The Neumann gap of a polyomino of 22 squares

· · · · · · A ·
· · · B C · D E
· · F G H I J ·
· · · K L · · ·
M N O P Q · · ·
R S · T U · · ·
· V · · · · · ·

With ∂ψ/∂n = 0 on the boundary of these 22 unit squares, the continuum −∇² has λ₁ = 0. Bound λ₂. Does the Payne–Weinberger bound for convex regions survive?

Bounds are rounded outwards (lower ones down, upper ones up). Widths and ratios come from the printed bounds.

Let m be the mean of ψ on a square. Over adjacent pairs, Σ(m − m′)² ≤ ∫|∇ψ|², and the variance within the squares is at most ∫|∇ψ|²/π². Adding the variances between and within them gives 1/λ₂ ≤ 1/a + 1/π², where a is the gap of the squares' graph Laplacian.

Dropping CH, HL, PQ, RS and TU leaves a tree. Join every pair of squares by its path. By Cauchy–Schwarz, 22/a is at most the largest total length of the paths through one link.

link | smaller side | sizes | each side's summed distances to it | total length
GK | ABCDEFGHIJ | 10, 12 | 24, 32 | 10×12 + 12×24 + 10×32 = 728
KP | MNOPRSTV | 8, 14 | 18, 40 | 8×14 + 14×18 + 8×40 = 684
GH | ADEHIJ | 6, 16 | 14, 48 | 6×16 + 16×14 + 6×48 = 608
OP | MNORSV | 6, 16 | 11, 55 | 6×16 + 16×11 + 6×55 = 602
HI | ADEIJ | 5, 17 | 9, 64 | 5×17 + 17×9 + 5×64 = 558
NO | MNRSV | 5, 17 | 6, 71 | 5×17 + 17×6 + 5×71 = 542
IJ | ADEJ | 4, 18 | 5, 81 | 4×18 + 18×5 + 4×81 = 486
DJ | ADE | 3, 19 | 2, 99 | 3×19 + 19×2 + 3×99 = 392
KL | LQU | 3, 19 | 3, 60 | 3×19 + 19×3 + 3×60 = 294
MN | MR | 2, 20 | 1, 91 | 2×20 + 20×1 + 2×91 = 242
NS | SV | 2, 20 | 1, 91 | 2×20 + 20×1 + 2×91 = 242
LQ | QU | 2, 20 | 1, 79 | 2×20 + 20×1 + 2×79 = 218
BG | BC | 2, 20 | 1, 65 | 2×20 + 20×1 + 2×65 = 190
AD | A | 1, 21 | 0, 119 | 21 + 119 = 140
DE | E | 1, 21 | 0, 119 | 21 + 119 = 140
MR | R | 1, 21 | 0, 111 | 21 + 111 = 132
SV | V | 1, 21 | 0, 111 | 21 + 111 = 132
QU | U | 1, 21 | 0, 99 | 21 + 99 = 120
BC | C | 1, 21 | 0, 85 | 21 + 85 = 106
PT | T | 1, 21 | 0, 71 | 21 + 71 = 92
FG | F | 1, 21 | 0, 67 | 21 + 67 = 88

So a ≥ 11/364 and λ₂ ≥ 0.0301. The full Laplacian has the diagonal (1, 2, 2, 3, 1, 1, 4, 4, 2, 2, 3, 3, 2, 3, 2, 4, 3, 2, 3, 2, 2, 1). With 0.0633 taken off it, the pivots are 0.937, 1.94, 1.42, 1.87, 0.402, 0.937, 2.17, 2.37, 1.52, 0.029, 1.21, −7.68, 1.94, 2.42, 1.52, 3.25, 2.93, 1.27, 1.09, 1.60, 0.870, 0.00067. Only L's is negative, so a > 0.0633 and λ₂ ≥ 0.0628. From above, try a bilinear ψ with these corner values:

  ·   ·   ·   ·   ·   ·  22  22   ·
  ·   ·   ·   6   7   7  21  21  21
  ·   ·   4   5   6   8  16  19  21
  ·   ·   4   3   3   7  15  17   ·
−20 −19 −14  −5   0   1   ·   ·   ·
−21 −20 −16  −6  −3  −2   ·   ·   ·
−21 −21 −21  −4  −4  −3   ·   ·   ·
  · −22 −22   ·   ·   ·   ·   ·   ·

Summed from A to V, ∫|∇ψ|² = (6 + 12 + 10 + 96 + 16 + 10 + 40 + 82 + 390 + 52 + 244 + 168 + 12 + 136 + 556 + 124 + 60 + 4 + 94 + 24 + 12 + 6)/6 = 359, ∫ψ² = (16644 + 1302 + 1768 + 13386 + 15136 + 580 + 670 + 1336 + 4956 + 10126 + 118 + 354 + 14406 + 10780 + 4060 + 502 + 66 + 15502 + 13732 + 660 + 330 + 16644)/36 = 23843/6 and ∫ψ = −5/4. Without its mean, ψ gives λ₂ ≤ 0.0904. On triangles of diameter h, Crouzeix–Raviart elements with Liu's correction, and conforming linear ones, give these lower and upper bounds:

h | edges | lower | upper | width/upper | time
1 | 150 | 0.0703 | 0.0908 | 23% | 10 ms
1/2 | 564 | 0.0754 | 0.0836 | 9.8% | 20 ms
1/4 | 2184 | 0.0776 | 0.0809 | 4.1% | 50 ms
1/8 | 8592 | 0.0785 | 0.0799 | 1.8% | 0.4 s (also bounding λ₃ to λ₆)

The farthest corners are 8 apart across and 5 in height. For a convex region, Payne and Weinberger would give λ₂ ≥ π²/89 ≥ 0.1108. Here that is false: it is 1.39 times the upper bound 0.0799, and the bilinear trial state already refutes it.